The three lowest ¹Pᵉ levels of Li⁺, with the nucleus screened at κ = 0.004

Two electrons move in continuous space around a fixed nucleus of charge 3. In atomic units,
H = p₁²/2 + p₂²/2 − 3exp(−0.004r₁)/r₁ − 3exp(−0.004r₂)/r₂ + 1/r₁₂.
The ¹Pᵉ sector has L = 1, even parity and symmetry in the positions of 1 and 2. It has no s orbitals, so its continuum starts at E∞, the screened 2p energy of Li²⁺. Enclose its lowest levels E₁ ≤ E₂ ≤ E₃, relative to the binding energies Bₖ = E∞ − Eₖ, taking the bound on E₄ from a homotopy.

Bounds and the final ranges are rounded outwards (lower ends down, upper ends up), but Ritz values along the path to the nearest. Gaps, shortfalls and margins come from the printed numbers, unless stated otherwise.

The start. Dropping 1/r₁₂ leaves H(0), two electrons in −3exp(−0.004r)/r. Counting nodes in interval arithmetic gives −1.1130398941 ≤ E∞ ≤ −1.1130398939. Every other orbital with l ≥ 1 lies above −0.49, and twice that exceeds E∞, so below E∞ one electron stays in 2p. Screening raises a level by between 0 and 0.012:
orbital | Coulomb | screened ≥ | Coulomb + 0.012
3p | −0.50000 | −0.48811 | −0.48800
4p | −0.28125 | −0.26944 | −0.26925
5p | −0.18000 | −0.16829 | −0.16800
6p | −0.12500 | −0.11342 | −0.11300
7p | −0.09184 | −0.08041 | −0.07984
8p | −0.07031 | −0.05905 | −0.05831
9p | −0.05556 | −0.04447 | −0.04356
10p | −0.04500 | −0.03412 | −0.03300
11p | −0.03719 | −0.02653 | −0.02519
12p | −0.03125 | −0.02082 | −0.01925
13p | −0.02663 | −0.01645 | −0.01463
Adding E∞, the lowest ¹Pᵉ levels of H(0) are at least −1.60115 (2p3p), −1.38248 (2p4p), −1.28133 (2p5p), −1.22646 (2p6p), −1.19345 (2p7p), −1.17209 (2p8p), −1.15751 (2p9p), −1.14716 (2p10p), −1.13957 (2p11p), −1.13386 (2p12p) and −1.12949 (2p13p).

The homotopy. H(t) = H(0) + t/r₁₂ increases with t, so a lower bound on a level holds for all later t. Each step picks a t at which level j is still under the known bound ρ on level j + 1, and bounds level j by Temple's inequality, Eⱼ ≥ ⟨H⟩ − σ²/(ρ − ⟨H⟩), for a function of 117 terms with variance σ². It starts from H(0)'s level 9, and rounds each bound down:
t | known | ⟨H(t)⟩ | σ² | new
0.28 | E₉ ≥ −1.13957 | −1.139718 | 1.11e-8 | E₈ ≥ −1.1398
0.56 | E₈ ≥ −1.1398 | −1.139999 | 3.37e-8 | E₇ ≥ −1.14017
0.84 | E₇ ≥ −1.14017 | −1.140475 | 5.70e-8 | E₆ ≥ −1.14067
1 | E₆ ≥ −1.14067 | −1.145909 | 8.23e-8 | E₅ ≥ −1.14593
1 | E₅ ≥ −1.14593 | −1.161545 | 1.47e-5 | E₄ ≥ −1.16249
So the index falls from 9 to 4, and that level's Ritz value at t = 1 is −1.16248.

The lowest Ritz values along the path, in the homotopy's space of 117 terms:
t | E₁ | E₂ | E₃ | E₄ | E₅
0 | −1.60114 | −1.38247 | −1.28133 | −1.22645 | −1.19344
0.25 | −1.54151 | −1.34515 | −1.25630 | −1.20860 | −1.18010
0.5 | −1.48433 | −1.30994 | −1.23287 | −1.19198 | −1.16773
0.75 | −1.42965 | −1.27689 | −1.21107 | −1.17660 | −1.15632
1 | −1.37757 | −1.24606 | −1.19094 | −1.16248 | −1.14591

Temple and Lehmann. Take the bound on E₄ as ρ = −1.16249. No level lies between E₃ and ρ, so (H − E₃)(H + 1.16249) ≥ 0. Any ψ with ⟨H⟩ < −1.16249 and variance σ² then gives E₃ ≥ ⟨H⟩ − σ²/(−1.16249 − ⟨H⟩). Temple's bound uses the third Rayleigh–Ritz function, and Lehmann's the function that maximizes the right-hand side, among
ψ = AP(Ω) exp(−1.5r₁ − 0.52r₂) + AP(Ω − 2) exp(−2.2r₁ − 2.2r₂) + (1 ↔ 2),
where wⱼ = xⱼ + iyⱼ, A = w₁z₂ − z₁w₂, and each P(n) is any polynomial of degree n in r₁, r₂, r₁₂ (absent for n < 0). The table gives the Ritz upper bound, that function's variance, the two lower bounds, and the gap from Lehmann to Ritz.
Ω | terms | Ritz | σ² | Temple | Lehmann | gap/B₃ | seconds
1 | 4 | −0.408 | 0.305 | – | – | – | 0.04
2 | 10 | −1.084 | 0.0849 | – | – | – | 0.05
3 | 21 | −1.1864 | 0.00295 | −1.31 | −1.207 | 0.26 | 0.2
4 | 38 | −1.19061 | 3.35e-4 | −1.203 | −1.19122 | 0.0078 | 0.3
5 | 63 | −1.190928 | 2.94e-5 | −1.1920 | −1.190962 | 4.4e-4 | 0.8
6 | 97 | −1.1909439 | 1.00e-6 | −1.190980 | −1.1909455 | 2.1e-5 | 1
7 | 142 | −1.19094442 | 6.04e-8 | −1.1909466 | −1.19094458 | 2.1e-6 | 3
Up to Ω = 2 the Ritz value exceeds −1.16249, so no lower bound is given. At Ω = 3, by the unrounded values, Lehmann gives up about 0.0015 in ⟨H⟩ to cut σ² from 0.00295 to 4.76e-4. Interval arithmetic certifies −1.19094458 ≤ E₃ ≤ −1.19094442, and the upper bound gives the scale B₃ ≈ 0.07790.

A certificate of 10 terms:
ψ = (1 + 0.278r₁₂ + 0.224r₂² − 0.00604r₁r₂ − 0.0555r₂r₁₂ + 0.00622r₁r₁₂ − 0.0725r₂³ + 0.00475r₂⁴ + 0.000109r₂²r₁₂²) A exp(−1.5r₁ − 0.52r₂) + (−1.81r₂²) A exp(−2.2r₁ − 2.2r₂) + (1 ↔ 2)
has ⟨H⟩ ≈ −1.19025 and σ² ≈ 6.90e-5. Subtracting 6.90e-5/0.02776 gives E₃ ≥ −1.1928, which is 0.024 B₃ short of the upper bound. Refitting without each term in turn, with unrounded coefficients, multiplies the shortfall by 3.2, 4.6, 10, 1.0, 3.5, 1.0, 27, 31, 1.9, 2.2.

What mattered for E₃. With the space at Ω = 6 restricted in one way at a time, the unrounded bounds lie this far from the unrounded Ritz value at Ω = 7, in units of B₃:
restriction | terms | Ritz above | Lehmann below
full space | 97 | 6.1e-6 | 1.3e-5
without exp(−2.2r₁ − 2.2r₂) | 84 | 1.2e-5 | 6.6e-5
no r₁₂ in P | 34 | 0.0020 | 0.039
even powers of r₁₂ in P | 58 | 1.0e-4 | 0.011
P linear in r₁₂ | 59 | 1.2e-5 | 8.1e-4
P quadratic in r₁₂ | 76 | 6.2e-6 | 3.6e-5

Level 2. The lower bound on E₃, rounded down, now serves as ρ = −1.191, with
ψ = AP(Ω) exp(−1.5r₁ − 0.65r₂) + AP(Ω − 2) exp(−2.2r₁ − 2.2r₂) + (1 ↔ 2).
Ω | terms | Ritz | σ² | Temple | Lehmann | gap/B₂ | seconds
1 | 4 | −1.14 | 0.0843 | – | – | – | 0.04
2 | 10 | −1.242 | 0.00206 | −1.283 | −1.255 | 0.098 | 0.06
3 | 21 | −1.24591 | 1.59e-4 | −1.2489 | −1.24621 | 0.0023 | 0.2
4 | 38 | −1.246059 | 1.15e-5 | −1.24627 | −1.246076 | 1.3e-4 | 0.3
5 | 63 | −1.2460643 | 1.67e-7 | −1.2460674 | −1.2460657 | 1.1e-5 | 0.7
6 | 97 | −1.246064404 | 3.95e-8 | −1.24606513 | −1.24606465 | 1.8e-6 | 2
Up to Ω = 1 the Ritz value exceeds −1.191, so no lower bound is given. At Ω = 2, by the unrounded values, Lehmann gives up about 0.0015 in ⟨H⟩ to cut σ² from 0.00206 to 6.90e-4. So −1.24606465 ≤ E₂ ≤ −1.246064404, and the upper bound gives the scale B₂ ≈ 0.1330.

A certificate of 9 terms:
ψ = (1 − 0.84r₂ − 0.084r₁₂ + 0.085r₂² + 0.0099r₁r₂ − 0.014r₁r₁₂ + 0.0023r₂²r₁₂ + 0.00055r₁r₂r₁₂ + 0.00083r₂⁴) A exp(−1.5r₁ − 0.65r₂) + (1 ↔ 2)
has ⟨H⟩ ≈ −1.245965 and σ² ≈ 6.00e-5. Subtracting 6.00e-5/0.054965 gives E₂ ≥ −1.24706, which is 0.0075 B₂ short of the upper bound. Refitted without each term in turn, the shortfall grows by factors of 3.4, 4.9, 6.7, 2.5, 1.3, 1.3, 4.3, 1.1, 6.6.

Where the slack in E₂ is. By quadrature, each range of the larger distance holds these shares of the Ritz function's probability and variance:
max(r₁, r₂) | probability at Ω = 5 | σ² at Ω = 2 | σ² at Ω = 5
below 0.7 | < 0.1% | 1.2% | 17.4%
0.7 to 3 | 2.9% | 50.2% | 51.9%
3 to 10 | 43.6% | 39.6% | 22.7%
10 to 30 | 53.5% | 9.0% | 8.0%
above 30 | < 0.1% | < 0.1% | < 0.1%

Level 1. The lower bound on E₂, rounded down, now serves as ρ = −1.247, with
ψ = AP(Ω) exp(−1.5r₁ − 0.87r₂) + AP(Ω − 2) exp(−2.2r₁ − 2.2r₂) + (1 ↔ 2).
Ω | terms | Ritz | σ² | Temple | Lehmann | gap/B₁ | seconds
0 | 1 | −1.3034 | 0.0727 | −2.6 | −2.6 | 4.9 | 0.03
1 | 4 | −1.3758 | 0.00179 | −1.390 | −1.3816 | 0.022 | 0.04
2 | 10 | −1.377544 | 4.54e-5 | −1.37790 | −1.377638 | 3.6e-4 | 0.06
3 | 21 | −1.3775725 | 3.01e-6 | −1.377596 | −1.3775784 | 2.2e-5 | 0.2
4 | 38 | −1.37757329 | 1.49e-7 | −1.3775745 | −1.37757400 | 2.7e-6 | 0.4
So −1.37757400 ≤ E₁ ≤ −1.37757329, and the upper bound gives the scale B₁ ≈ 0.2645.

A certificate of 8 terms:
ψ = (r₂ + 0.86r₁ + 0.41r₂² − 0.37r₁r₂ + 0.27r₂r₁₂ + 0.26r₁r₁₂ − 0.055r₁₂² − 0.013r₂²r₁₂) A exp(−1.5r₁ − 0.87r₂) + (1 ↔ 2)
has ⟨H⟩ ≈ −1.377259 and σ² ≈ 5.90e-5. Subtracting 5.90e-5/0.130259 gives E₁ ≥ −1.37772, which is 5.5e-4 B₁ short of the upper bound. Refitted without each term in turn, the shortfall grows by factors of 15, 6.6, 34, 11, 14, 8.1, 2.3, 1.9.

Uncertified moments of three trial functions for E₁, where a cusp is the mean logarithmic slope of ψ/A at contact:
function | Ritz, Ω = 2 | Lehmann, Ω = 2 | Ritz, Ω = 4
⟨r₁⟩ = ⟨r₂⟩ | 3.397 | 3.357 | 3.405
⟨r₁₂⟩ | 5.504 | 5.432 | 5.520
⟨1/r₁₂⟩ | 0.2033 | 0.2057 | 0.2030
cusp in r₁ (Kato's value: −1.5) | −1.495 | −1.498 | −1.500

What the starting level buys:
start at t = 0 | steps in t | E₄ ≥ | margin over E₃'s upper bound, in B₃
E₄ ≥ −1.22646 | none | −1.22646 | too low
E₅ ≥ −1.19345 | 0.47 | −1.19413 | too low
E₆ ≥ −1.17209 | 0.405, 0.81 | −1.17336 | 0.23
E₇ ≥ −1.15751 | 0.355, 0.71, 1 | −1.16252 | 0.36
E₈ ≥ −1.14716 | 0.315, 0.625, 0.94, 1 | −1.1625 | 0.37
E₉ ≥ −1.13957 | 0.28, 0.56, 0.84, 1, 1 | −1.16249 | 0.37
E₁₀ ≥ −1.13386 | 0.255, 0.505, 0.76, 1, 1, 1 | −1.16249 | 0.37
E₁₁ ≥ −1.12949 | 0.23, 0.46, 0.69, 0.92, 1, 1, 1 | −1.16249 | 0.37

What follows. One unit of energy is about 27.211 eV, and the approximate values come from the lower ends. The last 2 columns show how far each lower bound falls short of the best upper one, divided by that level's scale.
k | Bₖ | ≈ Bₖ in eV | H(0) | Lehmann
1 | 0.26453339 to 0.26453411 | 7.20 | 0.85 | 2.7e-6
2 | 0.133024509 to 0.133024757 | 3.62 | 1.0 | 1.8e-6
3 | 0.07790452 to 0.07790469 | 2.12 | 1.2 | 2.1e-6
The fourth ¹Pᵉ level is bound by at most 0.050.